A one-dimensional mixture of three Bose gases with contact repulsion

Spinless particles fill an infinite line, with ħ = 1, total density 1 and pair potentials λc δ(x − x′). We bound the ground-state energy per particle, E, at λ = 0.02, 0.2, 1 and 5.

Species | Density | Mass | c with A | c with B | c with C
A (boson) | 0.4 | 1 | 6 | 2 | 0
B (boson) | 0.4 | 1.25 | 2 | 4 | 2
C (boson) | 0.2 | 1 | 0 | 2 | 2

Bounds on E and e(γ) are rounded outwards (lower ones down, upper ones up). Gaps come from the printed numbers.

A Lieb–Liniger gas of density n, inverse mass μ and coupling g has the energy density μn³e(γ)/2, with γ = g/(μn). Here e rises from γ at weak coupling to π²/3, and is enclosed from its integral equation, at the unrounded γ. The lowest state of any symmetry is bosonic, so this is a lower bound for any set of species that share μ and g. Split H into such pieces, where the μ's of those that hold a species add to at most its 1/mass, and the g's of those that hold a pair to at most its λc. The pieces' energies add to a lower bound.

λ | Piece | n | μ | g | γ | e(γ) ≥ | Energy
0.02 | AB | 0.8 | 0.38 | 0.04 | 0.132 | 0.11244 | 0.010938
0.02 | BC | 0.6 | 0.417 | 0.04 | 0.160 | 0.13439 | 0.006052
0.02 | A | 0.4 | 0.62 | 0.08 | 0.323 | 0.25151 | 0.004990
So E ≥ 0.02198.
0.2 | AB | 0.8 | 0.4 | 0.4 | 1.25 | 0.7557 | 0.07738
0.2 | BC | 0.6 | 0.4 | 0.4 | 1.67 | 0.9283 | 0.04010
0.2 | A | 0.4 | 0.6 | 0.8 | 3.33 | 1.435 | 0.02755
So E ≥ 0.1450.
1 | AB | 0.8 | 0.49 | 2 | 5.10 | 1.785 | 0.2239
1 | BC | 0.6 | 0.31 | 1.93 | 10.4 | 2.336 | 0.0782
1 | A | 0.4 | 0.51 | 4 | 19.6 | 2.714 | 0.0443
1 | C | 0.2 | 0.69 | 0.07 | 0.507 | 0.3704 | 0.0010
So E ≥ 0.347. Unused coupling: BB 0.07, BC 0.07.
5 | AB | 0.8 | 0.8 | 10 | 15.6 | 2.595 | 0.5315
5 | A | 0.4 | 0.2 | 20 | 250 | 3.237 | 0.0207
5 | C | 0.2 | 1 | 10 | 50.0 | 3.042 | 0.0122
So E ≥ 0.564. Unused coupling: BB 10, BC 10.

From above, a group of species shares one Lieb–Liniger wavefunction, with μ averaged over its particles and g over its pairs. Groups that overlap are independent, and add the mean field λc n n′ for each two of their species. Separate domains divide the line; n is then the density inside one, and its energy is weighted by its share.

λ | Group | Domain (share) | n | μ | g | γ | e(γ) ≤ | Energy
0.02 | A | 1 (1) | 0.4 | 1 | 0.12 | 0.300 | 0.2361 | 0.007555
0.02 | BC | 1 (1) | 0.6 | 13/15 | 13/225 | 0.111 | 0.09620 | 0.009004
Mean field adds 0.006400, so E ≤ 0.02296.
0.2 | A | 1 (1) | 0.4 | 1 | 1.2 | 3.00 | 1.3522 | 0.04327
0.2 | BC | 1 (1) | 0.6 | 13/15 | 26/45 | 1.11 | 0.69241 | 0.06481
Mean field adds 0.06400, so E ≤ 0.1721.
1 | A | 1 (0.54) | 20/27 | 1 | 6 | 8.10 | 2.156 | 0.2366
1 | C | 1 (0.54) | 10/27 | 1 | 2 | 5.40 | 1.833 | 0.0251
1 | B | 2 (0.46) | 20/23 | 0.8 | 4 | 5.75 | 1.885 | 0.2281
So E ≤ 0.490.
5 | A | 1 (0.53) | 40/53 | 1 | 30 | 39.8 | 2.984 | 0.3399
5 | C | 1 (0.53) | 20/53 | 1 | 10 | 26.5 | 2.847 | 0.0405
5 | B | 2 (0.47) | 40/47 | 0.8 | 20 | 29.4 | 2.886 | 0.3345
So E ≤ 0.715.

Method | λ = 0.02 | λ = 0.2 | λ = 1 | λ = 5
E ≥, pieces of one species (0.02 s per λ) | 0.01335 | 0.0784 | 0.154 | 0.191
E ≥, pieces of up to two species (0.04 s) | 0.02198 | 0.1450 | 0.347 | 0.564
E ≥, pieces of up to three species (0.04 s) | 0.02198 | 0.1450 | 0.347 | 0.564
E ≤, all independent | 0.02296 | 0.1745 | 0.635 | 2.592
E ≤, one group | 0.02382 | 0.1889 | 0.606 | 1.172
E ≤, all apart | 0.03702 | 0.2704 | 0.754 | 1.254
E ≤, best grouping | 0.02296 | 0.1721 | 0.490 | 0.715
best gap/upper bound | 4.3% | 16% | 29% | 21%